Rydberg blockade on a 20-site patch of the Lieb lattice, at detuning Δ = 3

20 atoms sit on a square grid of spacing 1 (dots are empty):
  .  .  1  .  .  .  .
  .  .  2  .  3  .  .
  .  4  5  6  7  8  9
  .  . 10  . 11  .  .
 12 13 14 15 16 17  .
  .  . 18  . 19  .  .
  .  .  .  . 20  .  .
A radius of 1.6 blockades 36 pairs. No such pair may be doubly excited. In units of half the Rabi frequency, H = −Σ σˣᵢ − Δk on the allowed configurations, where k counts excited atoms and Δ = 3. Bound the lowest energy E₀.

Bounds, including those on Hψ/ψ, ⟨k⟩ and the cliques' levels, are rounded outwards (lower ones down, upper ones up). Widths come from the printed bounds.

Keeping the blockade only inside the cliques {1,2}, {3,6,7}, {4,5,10}, {8,9}, {11,16,17}, {12,13}, {14,15,18}, {19,20} enlarges the space, which can only lower the energy. Each clique is then a superatom whose drive grows as √size, with lowest level −(3 + √(9 + 4×3))/2 > −3.792 and −(3 + √(9 + 4×2))/2 > −3.562, so E₀ ≥ −4×3.792 − 4×3.562 = −29.416.

Off-diagonal elements are ≤ 0, so E₀ ≥ min Hψ/ψ for any ψ > 0 (Barta). The N(k) configurations with k excitations leave at most F(k) atoms free to be excited. Take ψ = 1.26ᵏ. Then Hψ/ψ (last column) is lowest for an excited set that leaves the most free:
k | N | such a set | its free atoms | F | −k/1.26 − 3k − 1.26F ≥
0 | 1 | {} | {1…20} | 20 | −25.2
1 | 20 | {1} | {3…20} | 18 | −26.48
2 | 154 | {1,9} | {3…7,10…20} | 16 | −27.75
3 | 596 | {1,9,12} | {3…7,10,11,14…20} | 14 | −29.03
4 | 1268 | {1,9,12,20} | {3…7,10,11,14…18} | 12 | −30.3
5 | 1528 | {1,3,9,12,20} | {4,5,10,11,14…18} | 9 | −30.31
6 | 1042 | {1,3,4,9,12,20} | {11,14…18} | 6 | −30.33
7 | 376 | {1,3,4,9,12,14,20} | {11,16,17} | 3 | −30.34
8 | 56 | {1,3,4,9,11,12,14,19} | {} | 0 | −30.35
So this ψ gives E₀ ≥ −30.35. From above, ψ = 2.6ᵏ weights the rows by N×6.76ᵏ, mostly k = 5 (3.5%), k = 6 (16.3%), k = 7 (39.7%) and k = 8 (40.0%). The unrounded weights give ⟨k⟩ ≥ 7.152, so E₀ ≤ −(3 + 2/2.6)⟨k⟩ ≤ −26.95.

Now let ψ be any function of k. Barta gives E₀ ≥ −30.33 if every ratio r(k) = ψ(k+1)/ψ(k) has F(k)r(k) ≤ 30.33 − 3k − k/r(k−1). Rounding each down:
  r(0) = 30.33/20 → 1.516
  r(1) = (30.33 − 3 − 1/1.516)/18 → 1.481
  r(2) = (30.33 − 6 − 2/1.481)/16 → 1.436
  r(3) = (30.33 − 9 − 3/1.436)/14 → 1.374
  r(4) = (30.33 − 12 − 4/1.374)/12 → 1.284
  r(5) = (30.33 − 15 − 5/1.284)/9 → 1.27
  r(6) = (30.33 − 18 − 6/1.27)/6 → 1.267
  r(7) = (30.33 − 21 − 7/1.267)/3 → 1.268
and finally 30.33 − 24 − 8/1.268 ≈ 0.021 ≥ 0. This is a tridiagonal eigenproblem with squared off-diagonals (k+1)F(k) = 20, 36, 48, 56, 60, 54, 42, 24. Rayleigh's upper bound replaces F(k) by its mean (k+1)N(k+1)/N(k), giving 20, 2²×154/20 ≈ 30.8, 3²×596/154 ≈ 34.8, 4²×1268/596 ≈ 34.0, 5²×1528/1268 ≈ 30.1, 6²×1042/1528 ≈ 24.5, 7²×376/1042 ≈ 17.7, 8²×56/376 ≈ 9.53.

Or each excited atom brings its own factor:
atoms | neighbours | factor | true occupation ≈
1, 9, 12, 20 | 1: {2} | 2.02 | 0.89
3, 4, 17, 18 | 3: {6,7,8} | 1.33 | 0.50
2, 8, 13, 19 | 2: {1,4,5,6} | 1.47 | 0.02
5, 7, 14, 16 | 5: {2,4,6,10} | 1.18 | 0.24
6, 10, 11, 15 | 6: {2,3,5,7,10,11} | 1.33 | 0.11
Of the 5041 configurations, none is worse than the first of these three:
  {1,5,7,9,12,14,16,20} excited, none free: −24 − 4/2.02 − 4/1.18 ≥ −29.371
  {1,3,5,9,11,12,14,19} excited, none free: −24 − 3/2.02 − 2/1.33 − 2/1.18 − 1/1.47 ≥ −29.365
  {2,3,9,10,11,12,18,19} excited, none free: −24 − 2/1.47 − 4/1.33 − 2/2.02 ≥ −29.359
So E₀ ≥ −29.371, against −30.35 with one factor.

Barta's and Rayleigh's bounds, each optimized separately, with parameters counted after symmetry and widths relative to the 3.8866 that driving provably gains below −24:
  ψ(k), from the two tridiagonal eigenvalues (8 parameters): [−30.3231, −26.9674], 86%
  a factor per excited atom (5 parameters): [−29.3552, −27.7944], 40%
  × a function of k (12 parameters): [−29.2143, −27.7954], 37%
  × a factor per free atom (16 parameters, 0.2 s): [−28.1924, −27.8753], 8.2%
  × pair factors at distance 2 in the blockade graph (28 parameters, 0.5 s): [−28.1238, −27.8763], 6.4%
  eigenvector (all 5041 configurations): [−27.8867, −27.8866]

Eigenvectors also give E₀ ≥ −26.1479 at Δ = 2.75 and −29.6538 at 3.25. By concavity in Δ, the ground state's ⟨k⟩ lies between 4(27.8866 − 26.1479) = 6.9548 and 4(29.6538 − 27.8866) = 7.0688.